Lowest level of a decomino with free and hard walls

· · A B
C D E ·
F G H ·
I J · ·

In the union of these 10 unit squares, a particle has the energy ∫|∇ψ|² + ∮αψ², so that ∂ψ/∂n + αψ = 0 on the boundary. Here α = ∞ (hard, ψ = 0) along the bottom of IJ and the left of A; and α = 0 (free, or Neumann) on every other wall. Bound the lowest eigenvalue λ, in the continuum. Which shared edges matter most to the lower bound?

Bounds are rounded outwards (lower ones down, upper ones up). Gaps and losses come from the printed bounds.

Along a straight run of squares, the energy per unit probability is at least the lowest level of an interval with the same length and end coefficients.

direction | runs | length | α at the ends | level ≥
along x | AB | 2 | 0, ∞ | 0.616
along x | CDE, FGH | 3 | 0, 0 | 0
along x | IJ | 2 | 0, 0 | 0
along y | AEH | 3 | 0, 0 | 0
along y | B | 1 | 0, 0 | 0
along y | CFI, DGJ | 3 | 0, ∞ | 0.274

No square's two runs are cheaper than E's, so slicing gives only λ ≥ 0.

From above, try a piecewise bilinear ψ with these corner values:

 ·  ·  0  7 10
19 16  0  8 10
17 15 13 11  ·
10 10 11 14  ·
 0  0  0  ·  ·

Summed over A to J, ∫|∇ψ|² = (340 + 40 + 52 + 898 + 538 + 226 + 84 + 28 + 600 + 664)/6 = 1735/3 and ∫ψ² = (676 + 2776 + 10126 + 4756 + 2548 + 6196 + 5442 + 5410 + 1200 + 1324)/36 = 20227/18. So λ ≤ 10410/20227 ≤ 0.5147.

Hersch's method gives each shared edge its own number p, and adds p∫ψ² over that edge to the energy on one side and −p∫ψ² on the other, which changes nothing in total. Each square then separates into intervals with these Robin coefficients at their ends (α at walls), and λ is at least the lowest square's level. The table gives each interval's two coefficients and its ground state, with rounded constants and coordinates measured within the square, and adds up the exact levels, each rounded down.

square | x ends: ground state | y ends: ground state | level ≥
A | (∞, −0.34): sin(1.32x) | (−1, 0): cosh(1.20(1−y)) | 1.738 − 1.440 = 0.298
B | (0.34, 0): cos(0.552(1−x)) | (0, 0): 1 | 0.304
C | (0, 0.05): cos(0.222x) | (0.28, 0): cos(0.506(1−y)) | 0.049 + 0.255 = 0.304
D | (−0.05, 0.29): cos(0.457x + 0.11) | (0.1, 0): cos(0.311(1−y)) | 0.208 + 0.096 = 0.304
E | (−0.29, 0): cosh(0.566(1−x)) | (−0.09, 1): cos(0.789y + 0.11) | −0.321 + 0.622 = 0.301
F | (0, 0.02): cos(0.141x) | (0.87, −0.28): sin(0.537y + 0.55) | 0.019 + 0.288 = 0.307
G | (−0.02, −0.23): cosh(0.517x − 0.039) | (0.92, −0.1): cos(0.753y − 0.88) | −0.268 + 0.566 = 0.298
H | (0.23, 0): cos(0.462(1−x)) | (0, 0.09): cos(0.296y) | 0.213 + 0.087 = 0.300
I | (0, −0.07): cosh(0.268x) | (∞, −0.87): sin(0.616y) | −0.072 + 0.380 = 0.308
J | (0.07, 0): cos(0.262(1−x)) | (∞, −0.92): sin(0.486y) | 0.068 + 0.236 = 0.304

Hence λ ≥ 0.298, set by A and G. Subdividing tightens this. Each row below uses the optimal p on its grid for the lower bound, and Rayleigh–Ritz with piecewise biquadratic functions for the upper one. Graded parts grow as 1:3:5:… from both ends.

parts per side | numbers p | functions | lower | upper | gap/upper | time
1 | 12 | 49 | 0.303 | 0.434 | 30% | 9 ms
2 equal | 64 | 179 | 0.332 | 0.416 | 20% | 20 ms
4 graded | 288 | 679 | 0.360 | 0.399 | 9.8% | 40 ms
8 graded | 1216 | 2639 | 0.375 | 0.392 | 4.3% | 0.1 s
16 graded | 4992 | 10399 | 0.3824 | 0.3891 | 1.7% | 0.7 s

The undivided squares give 0.3036 with optimal p. Here one edge at a time is held at p = 0, a plain Neumann cut, and the others are re-optimized.

edge | size of its best p | λ ≥ | loss
A–B | 0.34 | 0 | 0.3036
A–E | 1.00 | 0.1816 | 0.1220
G–J | 0.92 | 0.2260 | 0.0776
F–I | 0.87 | 0.2298 | 0.0738
C–F | 0.28 | 0.2709 | 0.0327
D–E | 0.29 | 0.2787 | 0.0249
G–H | 0.23 | 0.2840 | 0.0196
E–H | 0.09 | 0.3003 | 0.0033
D–G | 0.10 | 0.3013 | 0.0023
C–D | 0.05 | 0.3021 | 0.0015
I–J | 0.07 | 0.3035 | 0.0001
F–G | 0.01 | 0.3036 | <0.0001